Three proposed lower bounds for BHe⁶⁺ at R = 0.5

In atomic units and in the continuum, h = −∇²/2 − 5/r₁ − 2/r₂, with the centres fixed 0.5 apart. E is its lowest level.
Test these claims.
(a) By Teller's theorem the total energy, with the repulsion 10/0.5, is at least that of the separated parts, so E ≥ −25/2 − 10/0.5.
(b) The first atom has at least −25/2, and by Newton's theorem its cloud feels at most 2/0.5 from the other centre, so E ≥ −25/2 − 2/0.5.
(c) Each centre binds the electron by at most its own 1s energy, so E ≥ −25/2 − 2.

Final and intermediate bounds are rounded outwards (lower ones down, upper ones up), with their coefficients and those of P rounded in the safe direction. The gap comes from the printed bounds.

1. A bound that holds. Put ξ = (r₁ + r₂)/0.5, η = (r₂ − r₁)/0.5, x = (1 − η)/2 and ψ = (ξ + c)^σ·e^(βη − pξ)P(x), with σ = 3.5/(2p) − 1. Then hψ/ψ + 2p²/0.5² = (GP/P − f)/(2r₁r₂), where y = 1/(ξ + c),
f = σ[2pc + σ + 1 − 2(p(c² − 1) + cσ)y + (σ − 1)(c² − 1)y²] and GP = x(1 − x)(4(p² − β²)P + 4βP′ − P″) + (1 − 2x)((2β − 1.5)P − P′).
By Barta's inequality, P > 0 and GP ≥ P·max f prove that h is at least −2p²/R², with R the distance between the centres. P comes from the power series, and a polynomial is nonnegative on [0, 1] if its coefficients' running sums are.
At p = 1.45, σ = 3.5/2.9 − 1 ≈ 0.20690, and c = 0.9 gives f ≤ 0.790 + 0.037y + 0.032y² ≤ 0.819 for 0 < y ≤ 1/1.9.
With β = 0.7, P = 1 − 0.92x + 0.77x² − 0.2x³ + 0.17x⁴ has GP − 0.819P = 0.001 − 0.00052x + 0.03237x² + 0.1263x³ + 0.53127x⁴ + 0.5165x⁵ − 1.0965x⁶, with running sums 0.001, 0.00048, 0.03285, 0.15915, 0.69042, 1.20692, 0.11042.
So E ≥ −2·1.45²/0.5² = −16.82.

2. A trial state. Take e^(−1.36ξ)Y with Y = 1 + 0.9η + 0.7η² + 0.3η³. The volume element is (ξ² − η²)dξ dη. So for charges Z₁ and Z₂ and a decay rate w in ξ, ⟨h⟩ = 2⟨w²(ξ² − 1) + (1 − η²)Y′²/Y² − R(Z₁ + Z₂)ξ − R(Z₁ − Z₂)η⟩/(R²⟨ξ² − η²⟩), with separate averages over ξ and η. The weight e^(−2.72ξ) on ξ > 1 gives ⟨ξ⟩ = 93/68 and ⟨ξ²⟩ = 4637/2312. Also
Y² = 1 + 1.8η + 2.21η² + 1.86η³ + 1.03η⁴ + 0.42η⁵ + 0.09η⁶ and (1 − η²)Y′² = 0.81 + 2.52η + 2.77η² − 2.77η⁴ − 2.52η⁵ − 0.81η⁶.
The weight Y² has mean 20533/10500 on |η| < 1, and gives ⟨η⟩ = 10836/20533, ⟨η²⟩ = 9791/20533 and ⟨(1 − η²)Y′²/Y²⟩ = 11168/20533. So
⟨h⟩ ≈ 2(1.36²·1.00562 + 0.543905 − 3.5·1.36765 − 1.5·0.527736)/(0.5²(2.00562 − 0.476842)), and ⟨h⟩ ≤ −16.611.

3. The claims.
(a) comes to −32.5. That's true, as E ≥ −16.82, but the argument fails. Teller's theorem is about the Thomas–Fermi functional, not the Schrödinger equation.
(b) comes to −16.5, and is false: the trial state lies at least 0.111 below it. Newton's theorem needs a spherical cloud, and the electron can move towards the other centre.
(c) comes to −14.5, and is false: the trial state lies at least 2.111 below it. Each 1s energy uses the whole kinetic energy, and h has it only once.

Result: −16.82 ≤ E ≤ −16.611. The gap is 1.3% of the trial state's total binding, 16.611.